OH⁸⁺ at a bond length of 2.5, 4pπ state: a lower bound for an excited state, by cutting at its nodes

An electron moves around two fixed nuclei on the z axis: A, of charge 8, at z = −1.25, and B, of charge 1, at z = 1.25. Its distances are a from A and b from B. In atomic units, without the constant Coulomb energy between A and B,
  H = −∇²/2 + V, with V = −8/a − 1/b.
Use the prolate spheroidal coordinates λ = 2(a + b)/5 and μ = 2(a − b)/5, and let p = λ² − μ², so that λ ≥ 1, −1 ≤ μ ≤ 1 and V = 28μ/(5p) − 36λ/(5p). The eigenfunctions with angular momentum 1 about the axis can be taken to be (x + iy) times a function of λ times a function of μ. E is the energy of the one with two nodes in λ and no nodes in μ, named here by its united-atom limit. Numerically, E ≈ −2.23875 (computed). The task is to prove E ≥ −2.243 without a basis set.

With the factor x + iy taken out, 3.125p(H + 2.243) acts as the sum of
  L = −(λ² − 1)∂²/∂λ² − 4λ∂/∂λ + 7.009375λ² − 22.5λ and
  M = −(1 − μ²)∂²/∂μ² + 4μ∂/∂μ + 17.5μ − 7.009375μ².
Let F be L's eigenvalue with two nodes, and G be M's with no nodes. If −2.243 is replaced by a higher energy, F + G falls, because p > 0, and it vanishes at E. So the claim is that F + G ≥ 0. Numerically F ≈ 11.8848 and G ≈ −11.8282, so the two lower bounds can afford to lose 0.0566 between them.

To bound an eigenvalue with n nodes, cut the range at any n points. Vanishing there is n conditions, so by the min–max principle the eigenvalue is at least the lowest of the pieces' own lowest eigenvalues, for functions that vanish at the cuts. Nothing is lost if the cuts are at the true nodes. By Barta's inequality, a piece's lowest eigenvalue is at least the infimum of w = Lφ/φ, or Mφ/φ, for any smooth φ that is positive inside it. Take φ to be exp(−S) times a factor that vanishes at the cuts, with separate coefficients in S on each piece. Each round works on one variable, and first tries moving its cuts, if any are free to move. If there are none, or that wins back too little of the loss, it adds a term instead. The terms to try are drawn at random from a short list, with some constants sized from the computed mean of λ on its outermost piece. They are judged by the total over the pieces, since moving the cuts can share out a gain. Optimized values are only computed. The losses come from the printed numbers, as does the final percentage, which is rounded up.

A hydrogen-like 4p orbital with this energy has its radial nodes at r ≈ 0.652 and 1.71. At that distance from the axis in the midplane, λ = √(1 + 0.64r²), so first cut at λ = 1.1 and 1.7. With only λ in S, some piece has no bound (computed), so include ln(λ) too.
On 1 ≤ λ ≤ 1.1, with φ = (1.1 − λ) exp(−αλ − β ln(λ)),
  w = −β(λ² − 1)/λ² + 4β + (4α − 22.5)λ + 7.009375λ² − 2β(λ² − 1)/(λ(1.1 − λ)) − 2α(λ² − 1)/(1.1 − λ) + 4λ/(1.1 − λ) − (β/λ + α)²(λ² − 1).
The best choice is α ≈ 21.10 and β ≈ −12.06, for which inf w ≈ 60.7.
On 1.1 ≤ λ ≤ 1.7, with φ = (1.7 − λ)(λ − 1.1) exp(−αλ − β ln(λ)),
  w = −β(λ² − 1)/λ² + 4β + (4α − 22.5)λ + 7.009375λ² + 2β(2.8 − 2λ)(λ² − 1)/(λ(1.7 − λ)(λ − 1.1)) − (2 + 11.2λ − 10λ²)/((1.7 − λ)(λ − 1.1)) + 2α(2.8 − 2λ)(λ² − 1)/((1.7 − λ)(λ − 1.1)) − (β/λ + α)²(λ² − 1).
The best choice is α ≈ −13.49 and β ≈ 24.54, for which inf w ≈ −1.5.
On λ ≥ 1.7, with φ = (λ − 1.7) exp(−αλ − β ln(λ)),
  w = −β(λ² − 1)/λ² + 4β + (4α − 22.5)λ + 7.009375λ² + 2β(λ² − 1)/(λ(λ − 1.7)) + 2α(λ² − 1)/(λ − 1.7) − 4λ/(λ − 1.7) − (β/λ + α)²(λ² − 1).
The best choice is α ≈ 2.64 and β ≈ −1.20, for which inf w ≈ 1.5.

μ needs no cut.
On −1 ≤ μ ≤ 1, with φ = exp(−αμ),
  w = −α²(1 − μ²) + (17.5 − 4α)μ − 7.009375μ².
The best choice is α ≈ 3.20, for which inf w ≈ −11.949.

Round 1. The bounds lose 13 on F and 0.12 on G, so work on F. The lowest piece is 1.1 ≤ λ ≤ 1.7. A piece's level rises as it shrinks, so adjust the cuts numerically, towards equal bounds. Rounded, the new cuts are at λ = 1.3 and 2.09, and inf w on the pieces is 11.38, 11.25 and 11.25.

Round 2. The bounds lose 0.63 on F and 0.12 on G, so work on F. An attempt to move the cuts gains little. The piece whose bound is furthest below its own computed level is λ ≥ 2.09, where the best S is about 2.6475λ − 2 ln(λ), for which w is 305.72, 12.72, 11.81, 18.57 and 32.90 at λ = 2.1, 2.5, 3.2, 5 and 8.5. Try another term in S:
  term | inf w on each piece
  ln(5 + λ) | 11.43, 11.25, 12.48
  1/(5 + λ) | 11.43, 11.25, 12.51
  ln(1 + λ) | 11.43, 11.25, 12.52
  1/λ | 11.43, 11.25, 12.55
Keep 1/λ, which has the highest total, so that S = αλ + β ln(λ) + γ/λ.

Round 3. The bounds lose 0.63 on F and 0.12 on G, so work on F. The lowest piece is 1.3 ≤ λ ≤ 2.09. A piece's level rises as it shrinks, so adjust the cuts numerically, towards equal bounds. Rounded, the new cuts are at λ = 1.2952 and 2.0673, and inf w on the pieces is 11.839, 11.849 and 11.842.

Round 4. The bounds lose 0.046 on F and 0.12 on G, so work on G. The best S is about 3.2μ, for which w is −11.85, −11.78, −10.24, −7.84 and −4.41 at μ = −0.9, −0.5, 0, 0.4 and 0.8. Try another term in S:
  term | inf w
  μ³ | −11.8715
  1/(2 + μ) | −11.8861
  1/(2 − μ) | −11.8406
  μ² | −11.8489
Keep 1/(2 − μ), so that S = αμ + β/(2 − μ).

Round 5. The bounds lose 0.046 on F and 0.012 on G, so work on F. An attempt to move the cuts gains little. The piece whose bound is furthest below its own computed level is λ ≥ 2.0673, where the best S is about 2.24253λ + 1.726 ln(λ) + 7.4/λ, for which w is 25.144, 11.842, 11.864, 14.394 and 50.288 at λ = 2.1, 2.5, 3.2, 5 and 8.5. Try another term in S:
  term | inf w on each piece
  1/(1 + λ) | set aside, as the coefficients grow too large
  λ² | 11.845, 11.849, 11.842
  ln(1 + λ) | 11.845, 11.849, 11.880
  ln(5 + λ) | 11.845, 11.849, 11.861
  λ³ | 11.845, 11.849, 11.842
On the unbounded piece, λ² or λ³ would send w to −∞, so neither is ever used there, and the last entry in such a row is just the old bound.
Keep ln(1 + λ), which has the highest total of the rest, so that S = αλ + β ln(λ) + γ/λ + δ ln(1 + λ).

Round 6. The bounds lose 0.040 on F and 0.012 on G, so work on F. The lowest piece is 1 ≤ λ ≤ 1.2952. A piece's level rises as it shrinks, so adjust the cuts numerically, towards equal bounds. Rounded, the new cuts are at λ = 1.29502 and 2.06666, and inf w on the pieces is 11.8603, 11.8611 and 11.8605.

The bounds are now about 11.8603 and −11.8406, whose sum is safely positive. So it is enough to prove F ≥ 11.85 and G ≥ −11.85. On each piece, try subsets of the terms, and keep the fewest that leave room for rounding. Round their coefficients one at a time, optimizing the rest again. With these rounded coefficients, each piece's inequality is one for a polynomial on an interval, and is proved by Bernstein subdivision:
  1 ≤ λ ≤ 1.29502: φ = (1.29502 − λ) exp(−S) with S = 10.004λ + 4.95 ln(λ) − 23 ln(1 + λ) gives w ≥ 11.85
  1.29502 ≤ λ ≤ 2.06666: φ = (2.06666 − λ)(λ − 1.29502) exp(−S) with S = 2.6475λ − 0.27 ln(1 + λ) gives w ≥ 11.85
  λ ≥ 2.06666: φ = (λ − 2.06666) exp(−S) with S = 2.629λ + 22.85 ln(λ) + 18/λ − 25 ln(1 + λ) gives w ≥ 11.85
  −1 ≤ μ ≤ 1: φ = exp(−S) with S = 2.91μ + 2.4/(2 − μ) gives w ≥ −11.85
Hence F + G ≥ 0, and E ≥ −2.243, which is within 0.19% of the computed E.